Heisenberg network of six spins with a mode that reaches three spins

With Pauli matrices X, Y, Z, and no cut-off on the quanta, whose energy is the unit,
H = h + a†a + gV(a + a†), g = 0.5,
h = 0.25(Z₁ + Z₂ + Z₃ + Z₄ + Z₅ + Z₆) + 0.25(X₁X₂ + Y₁Y₂ + Z₁Z₂ + X₂X₃ + Y₂Y₃ + Z₂Z₃ + X₂X₅ + Y₂Y₅ + Z₂Z₅ + X₃X₄ + Y₃Y₄ + Z₃Z₄ + X₃X₆ + Y₃Y₆ + Z₃Z₆ + X₄X₅ + Y₄Y₅ + Z₄Z₅ + X₅X₆ + Y₅Y₆ + Z₅Z₆),
V = Z₂ + Z₄ + Z₆.
Enclose the lowest energy E.

Bounds are rounded outwards (lower ones down, upper ones up). Gaps come from the printed numbers.

h has the lowest level −3.031. With |A|² = A†A, dropping |a + gV|² leaves h − 0.25V² ≥ −4.609, where
V² = 3 + 2(Z₂Z₄ + Z₂Z₆ + Z₄Z₆).
The bound ignores the commutators
C = [h, V] = −0.5i(X₁Y₂ − Y₁X₂ − X₂Y₃ + Y₂X₃ − X₂Y₅ + Y₂X₅ + X₃Y₄ − Y₃X₄ + X₃Y₆ − Y₃X₆ − X₄Y₅ + Y₄X₅ + X₅Y₆ − Y₅X₆),
D = [V, C] = −X₁X₂ − Y₁Y₂ − X₂X₃ − Y₂Y₃ − X₂X₅ − Y₂Y₅ − X₃X₄ − Y₃Y₄ − X₃X₆ − Y₃Y₆ − X₄X₅ − Y₄Y₅ − X₅X₆ − Y₅Y₆,
C†C = 3.5 − 0.5(Z₁Z₂ − X₁X₃ − Y₁Y₃ − X₁X₅ − Y₁Y₅ + Z₂Z₃ + Z₂Z₅ + Z₃Z₄ + Z₃Z₆ + Z₄Z₅ + Z₅Z₆) + X₂X₄ + Y₂Y₄ + X₂X₆ + Y₂Y₆ + X₄X₆ + Y₄Y₆ + 1.5(X₃X₅ + Y₃Y₅) + 0.5(X₁Y₂X₃Y₄ − X₁Y₂Y₃X₄ − Y₁X₂X₃Y₄ + Y₁X₂Y₃X₄ + X₁Y₂X₃Y₆ − X₁Y₂Y₃X₆ − Y₁X₂X₃Y₆ + Y₁X₂Y₃X₆ − X₁Y₂X₄Y₅ + X₁Y₂Y₄X₅ + Y₁X₂X₄Y₅ − Y₁X₂Y₄X₅ + X₁Y₂X₅Y₆ − X₁Y₂Y₅X₆ − Y₁X₂X₅Y₆ + Y₁X₂Y₅X₆ − X₂X₃Y₄Y₅ − X₂Y₃Y₄X₅ − Y₂X₃X₄Y₅ − Y₂Y₃X₄X₅ − X₂X₃Y₅Y₆ − X₂Y₃X₅Y₆ − Y₂X₃Y₅X₆ − Y₂Y₃X₅X₆ − X₃X₄Y₅Y₆ − X₃Y₄Y₅X₆ − Y₃X₄X₅Y₆ − Y₃Y₄X₅X₆) + X₂Y₃X₄Y₅ + Y₂X₃Y₄X₅ + X₂Y₃Y₅X₆ + Y₂X₃X₅Y₆ + X₃Y₄X₅Y₆ + Y₃X₄Y₅X₆.

Eigenstates have ⟨[H, Va]⟩ = ⟨(C − V)a − gV²⟩ = 0. Adding cg times this and its adjoint turns the square into |a + g(1 − c)V − gcC|², and leaves h − g²[(1 + c²)V² − c(1 − c)D + c²C†C]. Its lowest level, a lower bound on E for any c, is at least −4.558 at c = 0.05, −4.530 at 0.1, −4.526 at 0.15, −4.545 at 0.2 and −4.587 at 0.25 (near the best of eleven values tried, 30 ms in all). For c = 0.15 the operator is
h − 0.255625V² + 0.031875D − 0.005625C†C.

The adiabatic bound works with the coordinate q = (a + a†)/2 instead. The zero-point energy of an oscillator of frequency κ gives a†a ≥ (1 − κ²)q² − (1 − κ)/2, and what is left can be minimized at each q. The lowest level of h + qV is concave in q, so it lies above its chords, and its slope is at most 3 in size. At q = −1.75, −1.5, …, 1.75 it is at least −7.342, −6.629, −5.924, −5.233, −4.562, −3.924, −3.354, −3.031, −3.374, −3.924, −4.562, −5.233, −5.924, −6.629, −7.342. With κ = 0.1 the worst piece is −2.399 − 2.82q + 0.99q² − 0.45, at q ≈ 1.424, so E ≥ −4.858. A finer and wider grid gives −4.856 at κ = 0.1, and a coherent state at q = 1.4375 gives E ≤ −4.384.

Ritz gives −3.618 with 1 quantum, −3.970 with 2, −4.304 with 4 and −4.4091 with 8. From below, E ≥ x if every 64×64 pivot Fₙ = h + n − x − (n + 1)g²VFₙ₊₁⁻¹V is positive, where a completed square shows Fₙ ≥ n/2 for large n. With that and Ritz at 24 quanta, E is in [−4.4105892, −4.4105891] (0.2 s). Relative to the shift from h's level (≈ 1.38) the gaps are 14% (square), 8.4% (commutator) and 32% (adiabatic).

uncertified means | h | V² | D | C†C
lowest level at c = 0 | −2.74 | 7.49 | 5.03 | 3.87
at c = 0.15 | −2.62 | 7.88 | 4.31 | 4.11
Ritz state, with ⟨a†a⟩ ≈ 1.9 | −2.43 | 8.17 | 3.34 | 6.71

As g varies, with the lower bounds on the left:
g | square | commutator (c) | adiabatic (κ) | E | coherent state
0.125 | −3.108 | −3.094 (0.2) | −3.161 (0.8) | [−3.077, −3.076] | −3.030
0.25 | −3.357 | −3.309 (0.2) | −3.464 (0.5) | [−3.241, −3.240] | −3.123
0.375 | −3.835 | −3.757 (0.2) | −4.002 (0.25) | [−3.637, −3.636] | −3.561
0.5 | −4.609 | −4.526 (0.15) | −4.856 (0.1) | [−4.411, −4.410] | −4.384
0.75 | −7.147 | −7.095 (0.05) | −7.511 (0.05) | [−7.030, −7.029] | −7.022
1 | −10.951 | −10.917 (0.05) | −11.377 (0.05) | [−10.882, −10.881] | −10.878